Relaxation rate of a facilitated spin chain with a softened constraint

In equilibrium the sites of an infinite chain independently hold 0 or 1, with probabilities 1/3 and 2/3. Site i is redrawn at rate 1 if at least one of the sets {i + 3} and {i − 1, i + 1} holds only 1's, and at rate 1/20 otherwise. Bound the generator's gap Δ.

All bounds are rounded outwards (lower ones down, upper ones up). The percentage width comes from the printed bounds, as does the percentage after “at least”, which is rounded down.

Minus the generator is H = Σhᵢ, where hᵢ = g(1 − average over site i), and the rate g depends on the context, which is written with a dot for that site. Comparison with independent sites gives Δ ≥ 1/20.

On 2 free sites (in parentheses) between fixed ones, the slowest blocks of H are
0(00,01,10,11)000: [[4,−2,−2,0], [−1,3,0,−2], [−1,0,3,−2], [0,−1,−1,2]]/60, eigenvalues 0, 1/20 (×2), 1/10
0(00,01,10,11)001 (and 3 more with this spectrum): [[42,−40,−2,0], [−20,22,0,−2], [−1,0,41,−40], [0,−1,−20,21]]/60, eigenvalues 0, 1/20, 1, 21/20
0(00,01,10,11)100 (and 1 more with this spectrum): [[4,−2,−2,0], [−1,3,0,−2], [−1,0,41,−40], [0,−1,−20,21]]/60, characteristic polynomial x(20x − 1)(1200x² − 1320x + 101), eigenvalues 0, 1/20, (33 − √786)/60, (33 + √786)/60
0(00,01,10,11)110 (and 3 more with this spectrum): [[42,−2,−40,0], [−1,41,0,−40], [−20,0,60,−40], [0,−20,−20,40]]/60, characteristic polynomial x(x − 1)(60x² − 123x + 44), eigenvalues 0, 0.462, 1, 1.59
1(00,01,10,11)100: [[4,−2,−2,0], [−1,41,0,−40], [−1,0,41,−40], [0,−20,−20,40]]/60, characteristic polynomial x(60x − 41)(60x² − 85x + 6), eigenvalues 0, 0.0745, 41/60, 1.34

On 3 free sites, the slowest blocks of H are
0(000,001,010,011,100,101,110,111)000: [[6,−2,−2,0,−2,0,0,0], [−1,5,0,−2,0,−2,0,0], [−1,0,5,−2,0,0,−2,0], [0,−1,−1,4,0,0,0,−2], [−1,0,0,0,5,−2,−2,0], [0,−1,0,0,−1,42,0,−40], [0,0,−1,0,−1,0,4,−2], [0,0,0,−1,0,−20,−1,22]]/60, characteristic polynomial x(20x − 1)²(10x − 1)²(9000x³ − 11250x² + 2100x − 97), eigenvalues 0, 1/20 (×2), 0.0733, 1/10 (×2), 0.142, …
0(000,001,010,011,100,101,110,111)001: [[44,−40,−2,0,−2,0,0,0], [−20,24,0,−2,0,−2,0,0], [−1,0,43,−40,0,0,−2,0], [0,−1,−20,23,0,0,0,−2], [−1,0,0,0,43,−40,−2,0], [0,−1,0,0,−20,61,0,−40], [0,0,−1,0,−1,0,42,−40], [0,0,0,−1,0,−20,−20,41]]/60, eigenvalues 0, 1/20, 0.0821, 0.479, 1, …

Upper bounds. A test function Σₓe^(ikx)uₓ gives Δ ≤ f/S, its Dirichlet form over its variance, per site. Below, [w] is 1 where the string w occurs and 0 elsewhere. For u = [0] at k = 0, f sums probability × rate × |change|² over one direction of each move that contributes: (1→0)000 2/81 × 1/60 × 1; (1→0)001 4/81 × 1/3 × 1; (1→0)010 4/81 × 1/60 × 1; (1→0)011 8/81 × 1/3 × 1; 0(1→0)100 4/243 × 1/60 × 1; 0(1→0)101 8/243 × 1/3 × 1; 0(1→0)110 8/243 × 1/60 × 1; 0(1→0)111 16/243 × 1/3 × 1; 1(1→0)1 8/27 × 1/3 × 1. S is the Fourier sum of the covariances at all distances, and both come from unrounded values. The best few distinct bounds from each length of string, with k the best multiple of π/2 or π/3 for each u:
u | mean | covariance at distance 0, 1, … | k | S | f | Δ ≤
[0] | 1/3 | 2/9 | 0 | 2/9 | 89/486 | 89/108
[00] | 1/9 | 8/81, 2/81 | 0 | 4/27 | 164/1215 | 41/45
[01] | 2/9 | 14/81, −4/81 | π | 22/81 | 203/810 | 203/220
[001] | 2/27 | 50/729, −4/729, −4/729 | π/3 | 50/729 | 0.0769 | 1.13
[101] | 4/27 | 92/729, −16/729, 8/729 | π | 140/729 | 0.18125 | 0.944
[0000] | 1/81 | 80/6561, 26/6561, 8/6561, 2/6561 | 0 | 152/6561 | 289/10935 | 867/760
[00100] | 2/243 | 482/59049, −4/59049, −4/59049, 32/59049, … | 2π/3 | 182/19683 | 0.0100 | 1.09
[000000] | 1/729 | 0.00137, 0.000455, 80/531441, 26/531441, … | 0 | 0.00272 | 0.00312 | 1.15
Optimizing u on 2, 3, 7, 9 sites (2, 4, 64, 256 parameters, 0.4 s) gives Δ ≤ 0.779, 0.777, 0.501, 0.480 at k = 0.

Lower bounds. Let εₘ be the least nonzero level of m consecutive terms with the worst fixed boundary. Terms more than 3 apart commute, so their products are ≥ 0, and ‖h‖ ≤ 1. Squaring the block and adding its translates, as Knabe did, then gives Δ ≥ (mεₘ − 3²)/(m − 3), which no length below makes positive. More flexibly, a semidefinite program makes Σᵢⱼhᵢhⱼ/(m − |i − j|) − γΣhᵢ/m + Y⊗1 − 1⊗Y ≥ 0 on the block, where Y acts on the excited states of m − 1 terms, within each class of strings that they connect. Over all translates Y cancels and only distant products are missing, so H² ≥ γH and Δ ≥ γ.
m | largest matrix | εₘ ≥ | that boundary | unknowns in Y | γ | seconds
4 | 16 | 1/20 | 0…000 | 448 | 0.105 | 0.1
5 | 32 | 1/20 | 0…000 | 1920 | 0.186 | 2
6 | 64 | 1/20 | 0…000 | 7936 | 0.218 | 87
7 | 128 | 0.049999 | 0…000 | – | not run | 0.1
8 | 256 | 0.049999 | 0…000 | – | not run | 0.5

What mattered at m = 5. Each version of that inequality is limited by a worst block state (uncertified), whose products at distance 0, 1, … add up to about the best γ, in units of its energy. With Y = 0 it has 59, ≈0, ≈0, 41, ≈0% of its energy on successive terms (averaged over degenerate states), whereas Y forces equal shares.
version | % of its energy in the leading contexts | products by distance | γ
Y = 0 | 0·111: 27, 0·101: 16, 0·011: 13, 1·101: 9, the rest: 35 | 0.921, ≈0, ≈0, −1.148, ≈0 | none
no products beyond distance 3 | 1·011: 17, 0·100: 11, 0·000: 9, 1·001: 9, the rest: 54 | 0.604, −0.111, 0.054, −0.415 | 0.131
full | 0·100: 31, 0·000: 23, 1·010: 21, 0·010: 10, the rest: 15 | 0.093, 0.004, 0.033, 0.024, 0.033 | 0.186

So 0.218 ≤ Δ ≤ 0.480, a width of 55% of the upper bound. The level ε₈ ≤ 0.050001, with ≈0, ≈0, ≈0, ≈0, ≈0, ≈0, ≈0, 100% of its energy on successive terms (averaged over its degenerate states), lies at least 77% below Δ: the ends put it inside the bulk gap.